A lower bound on the ⁴P energy of Co²⁰⁺, starting from three moments of the distance between electrons

In Co²⁰⁺, N = 7 electrons move around a fixed nucleus of charge Z = 27. In atomic units their nonrelativistic Hamiltonian is H = Σ h_i + Σ 1/r_ij, with h = −½∇² − Z/r and the second sum over the 21 pairs. We bound E, the lowest energy with total spin S = 3/2, orbital angular momentum L = 1 and even parity, in the continuum and not just in a basis set. H conserves those and the z components of S and L, so we fix them all. States and levels of H always mean those of this sector. Working is shown rounded, but the final bounds have been verified in interval arithmetic from the exact integrals. Bounds on E are rounded outwards, and the windows between them come from the printed numbers. Some other working uses unrounded values, so its last digits may not match, and a number printed as zero may only be small.

Shells and pairs
The levels of h are −Z²/2n², which is −364.5 for the K shell (1s) and −91.125 for the L shell (2s and 2p). Call everything orthogonal to them external, or X. There h ≥ −Z²/18 = −40.5. The lowest occupation of the shells is K²L⁵, with a one-electron energy of −(13/8)Z² = −1184.625. Its only ⁴P term comes from the configuration 1s² 2s 2p⁴.

The mean of any function of r₁₂ in a pair state is a combination of the direct and exchange radial integrals F^k and G^k of its k-th Legendre component. For Z = 1 these are:
integral | r₁₂ | 1/r₁₂ | 1/r₁₂²
F⁰(1s,1s) | 35/16 | 5/8 | 2/3
F⁰(1s,2s) | 1007/162 | 17/81 | 0.09007
G⁰(1s,2s) | −896/19683 | 16/729 | 512/10935
F⁰(1s,2p) | 2549/486 | 59/243 | 0.08833
G¹(1s,2p) | −896/2187 | 112/2187 | 256/3645
F⁰(2s,2s) | 2167/256 | 77/512 | 4/105
F⁰(2s,2p) | 2001/256 | 83/512 | 17/420
G¹(2s,2p) | −837/256 | 45/512 | 3/56
F⁰(2p,2p) | 1815/256 | 93/512 | 11/210
F²(2p,2p) | −165/256 | 45/512 | 2/21

They scale as 1/Z, Z and Z². Here are the pair states at Z = 27, with the mean number of pairs that the ⁴P term has in each.
pair | number | integrals | ⟨r₁₂⟩ | ⟨1/r₁₂⟩ | ⟨1/r₁₂²⟩
1s² ¹S | 1 | F⁰ | 0.08102 | 16.88 | 486.0
1s2s ¹S | 1/2 | F⁰ + G⁰ | 0.2285 | 6.259 | 99.79
1s2s ³S | 3/2 | F⁰ − G⁰ | 0.2319 | 5.074 | 31.53
1s2p ¹P° | 2 | F⁰ + (1/3)G¹ | 0.1892 | 7.016 | 81.46
1s2p ³P° | 6 | F⁰ − (1/3)G¹ | 0.1993 | 6.095 | 47.33
2s² ¹S | 0 | F⁰ | 0.3135 | 4.061 | 27.77
2s2p ¹P° | 1/2 | F⁰ + (1/3)G¹ | 0.2491 | 5.168 | 42.52
2s2p ³P° | 7/2 | F⁰ − (1/3)G¹ | 0.3299 | 3.586 | 16.49
2p² ¹S | 1/3 | F⁰ + (2/5)F² | 0.2530 | 5.854 | 65.96
2p² ³P | 4 | F⁰ − (1/5)F² | 0.2674 | 4.430 | 24.30
2p² ¹D | 5/3 | F⁰ + (1/25)F² | 0.2616 | 4.999 | 40.96
The pairs 2s² ¹S and 2p² ¹S have the same symmetry. The element between them, −G¹(2s,2p)/√3, is 0.06991 for r₁₂ and −1.370 for 1/r₁₂.

The upper bound
Summed over the pairs, the repulsion is 16.88 + (1/2)·6.259 + (3/2)·5.074 + 2·7.016 + 6·6.095 + (1/2)·5.168 + (7/2)·3.586 + (1/3)·5.854 + 4·4.430 + (5/3)·4.999 = 121.4, so the hydrogenic state has the energy −1063.3. With Z − q in place of Z in its orbitals, it has −(13/8)(Z² − q²) + 4.495(Z − q). That is least at q = 1.38, and gives E ≤ −1066.3. Hydrogenic orbitals with the separate charges 26.6 for 1s, 25.3 for 2s and 24 for 2p, made orthogonal in order of n, give E ≤ −1068.5.

A first lower bound
Bazley's inequality says that 1/r₁₂ ≥ Π(Π r₁₂ Π)⁻¹Π for any projector Π on pair states. For each pair we may choose Π according to where the other electrons are, since that commutes with everything that acts on the pair. Take Π to project on the KK, KL or LL pair states, whichever makes the number of K electrons 2. The resulting Hamiltonian conserves the occupation of the shells. With two K electrons, each pair within the K and L shells keeps a repulsion of 1/⟨r₁₂⟩. The exception is 2s² ¹S with 2p² ¹S, whose 2 × 2 matrix has to be inverted. That gives them 3.399 and 4.211, with −0.9392 between them. All other pairs keep nothing.

In K²L⁵ the repulsion kept is 12.34 + (1/2)·4.376 + (3/2)·4.312 + 2·5.286 + 6·5.017 + (1/2)·4.014 + (7/2)·3.032 + (1/3)·4.211 + 4·3.740 + (5/3)·3.822 = 97.0, which gives an energy of −1087.6. In K²L⁴X, the K and L electrons must have spin 1 or 2. Of such terms, 1s² 2s² 2p² with 1s² 2p⁴ ³P keeps the least repulsion, 12.34 + 4.376 + 3·4.312 + 5.286 + 3·5.017 + 3.399 + 4.014 + 3·3.032 + 3.740 = 70.2 in 1s² 2s² 2p², likewise 75.8 in 1s² 2p⁴, and −0.5 between them. The lower eigenvalue of that matrix is 70.2. In the same way, each other occupation that occurs in the sector has a floor under its energy.
occupation | one-electron energy ≥ | lowest term | repulsion kept | floor
K²L⁴X | −1134.0 | 1s² 2s² 2p² with 1s² 2p⁴ ³P | 70.2 | −1063.8
K²L³X² | −1083.4 | 1s² 2s² 2p with 1s² 2p³ ²P° | 49.7 | −1033.7
KL⁶ | −911.2 | – | 0 | −911.2
KL⁵X | −860.6 | – | 0 | −860.6
KL⁴X² | −810.0 | – | 0 | −810.0
L⁶X | −587.2 | – | 0 | −587.2
L⁵X² | −536.6 | – | 0 | −536.6
Of the remaining occupations that symmetry doesn't rule out, K²L²X³ has the lowest floor, −999.9.
Every floor is higher, so E ≥ −1087.6.

Spending the spare energy
The other occupations have energy to spare, and we can trade it for more repulsion in the lowest one. Write V = 1/r₁₂, W = Π(Π r₁₂ Π)⁻¹Π and Q = 1 − Π. Bazley's inequality loses Δ = ΠVΠ − W. For any operator Y, expanding (1 − r₁₂Y)†V(1 − r₁₂Y) ≥ 0 gives V ≥ Y + Y† − Y†r₁₂Y. With Y = (1 − τ)W + τVΠ, that is V ≥ ΠVΠ − (1 − τ)²Δ + τ(QVΠ + ΠVQ). The last term takes the pair out of Π, and we remove it by completing a square with any κ > 0:
V ≥ ΠVΠ − (1 − τ)²Δ − τ²σ²/κ − κQ, where σ² = ΠV²Π − (ΠVΠ)².
The best τ is Δκ/(Δκ + σ²), which recovers τΔ. In return, a pair that is outside Π now attracts with strength κ. We use this only where the other electrons' shells are those of K²L⁵ less a pair in Π, with its own κ and τ for KK, KL and LL pairs, and keep Bazley's inequality elsewhere.

For example, 1s2p ³P° has Δ = 6.095 − 1/0.1993 = 1.08 and σ² = 47.33 − 6.095² = 10.2. For small κ a class of pairs recovers about κΔ²/σ². Q can be divided as well. Let a pair with both electrons external pay κ′ in place of κ. If σ′² is the share of σ² that comes from such states, then σ²/κ becomes (σ² − σ′²)/κ + σ′²/κ′. Finding σ′² takes further exact integrals, beyond the three moments. Summed over the pairs:
pairs | Δ | σ² | σ′² | Δ²/σ²
KK | 4.53 | 201 | 140 | 0.10
KL | 12.0 | 165 | 61.0 | 0.88
LL | 7.78 | 75.9 | 42.8 | 0.80

Each other occupation pays for every pair whose removal leaves the same shells as removing a pair from K²L⁵. Its spare energy, the height of its floor above −1087.6, has to cover both that payment and the gain in the bound.
occupation | spare energy | payment
K²L⁴X | 23.8 | 2κ_KL + 4κ_LL
K²L³X² | 53.9 | κ′_LL
KL⁶ | 176.3 | 6κ_KK + 15κ_KL
KL⁵X | 227.0 | κ_KK + 5κ_KL
KL⁴X² | 277.6 | κ′_KL
L⁶X | 500.3 | 6κ_KK
L⁵X² | 551.0 | κ′_KK

The occupation with the least to spare for each payment is K²L⁴X. A unit of its spare energy buys at first 0.88/2 = 0.44 from KL pairs or 0.80/4 = 0.20 from LL pairs, if κ′ = κ. It pays nothing for KK pairs, so only the other occupations limit κ_KK. We optimize the prices in several forms, to two digits, and note which occupation has the least left over.
form | κ_KK | κ_KL | κ_LL | κ′_KK | κ′_KL | κ′_LL | least left over | gain
all equal | 3.2 | 3.2 | 3.2 | 3.2 | 3.2 | 3.2 | K²L⁴X | 4.5
only KK pairs | 29 | 0 | 0 | 29 | 0 | 0 | KL⁶ | 1.8
only KK and KL pairs | 5.5 | 9.2 | 0 | 5.5 | 9.2 | 0 | KL⁶ | 5.3
only KK and LL pairs | 28 | 0 | 4.8 | 28 | 0 | 4.8 | K²L⁴X | 4.3
κ′ = κ in each class | 14 | 5.6 | 1.7 | 14 | 5.6 | 1.7 | K²L⁴X | 5.7
all free | 17 | 4.3 | 1.6 | 540 | 260 | 45 | K²L⁴X | 8.5

The proof
KK pairs: σ²/κ is 61.6/17 + 140/540 = 3.88, so take τ = 0.54 ≈ 4.53/(4.53 + 3.88). The loss is 0.46²·4.53 + 0.54²·3.88 = 2.09.
KL pairs: σ²/κ is 103/4.3 + 61.0/260 = 24.3, so take τ = 0.33 ≈ 12.0/(12.0 + 24.3). The loss is 0.67²·12.0 + 0.33²·24.3 = 8.04.
LL pairs: σ²/κ is 33.1/1.6 + 42.8/45 = 21.6, so take τ = 0.26 ≈ 7.78/(7.78 + 21.6). The loss is 0.74²·7.78 + 0.26²·21.6 = 5.72.
So K²L⁵ keeps a repulsion of 121.4 − 15.9 = 105.5, for an energy of −1079.1. After paying, the lowest other floors are −1063.8 − 2·4.3 − 4·1.6 = −1078.8 for K²L⁴X, −1033.7 − 45 = −1078.7 for K²L³X² and −911.2 − 6·17 − 15·4.3 = −1077.8 for KL⁶.

Result
−1079.2 ≤ E ≤ −1068.5. The window of 10.7 is 8.8% of the hydrogenic state's repulsion, where Bazley's inequality alone left 19.1.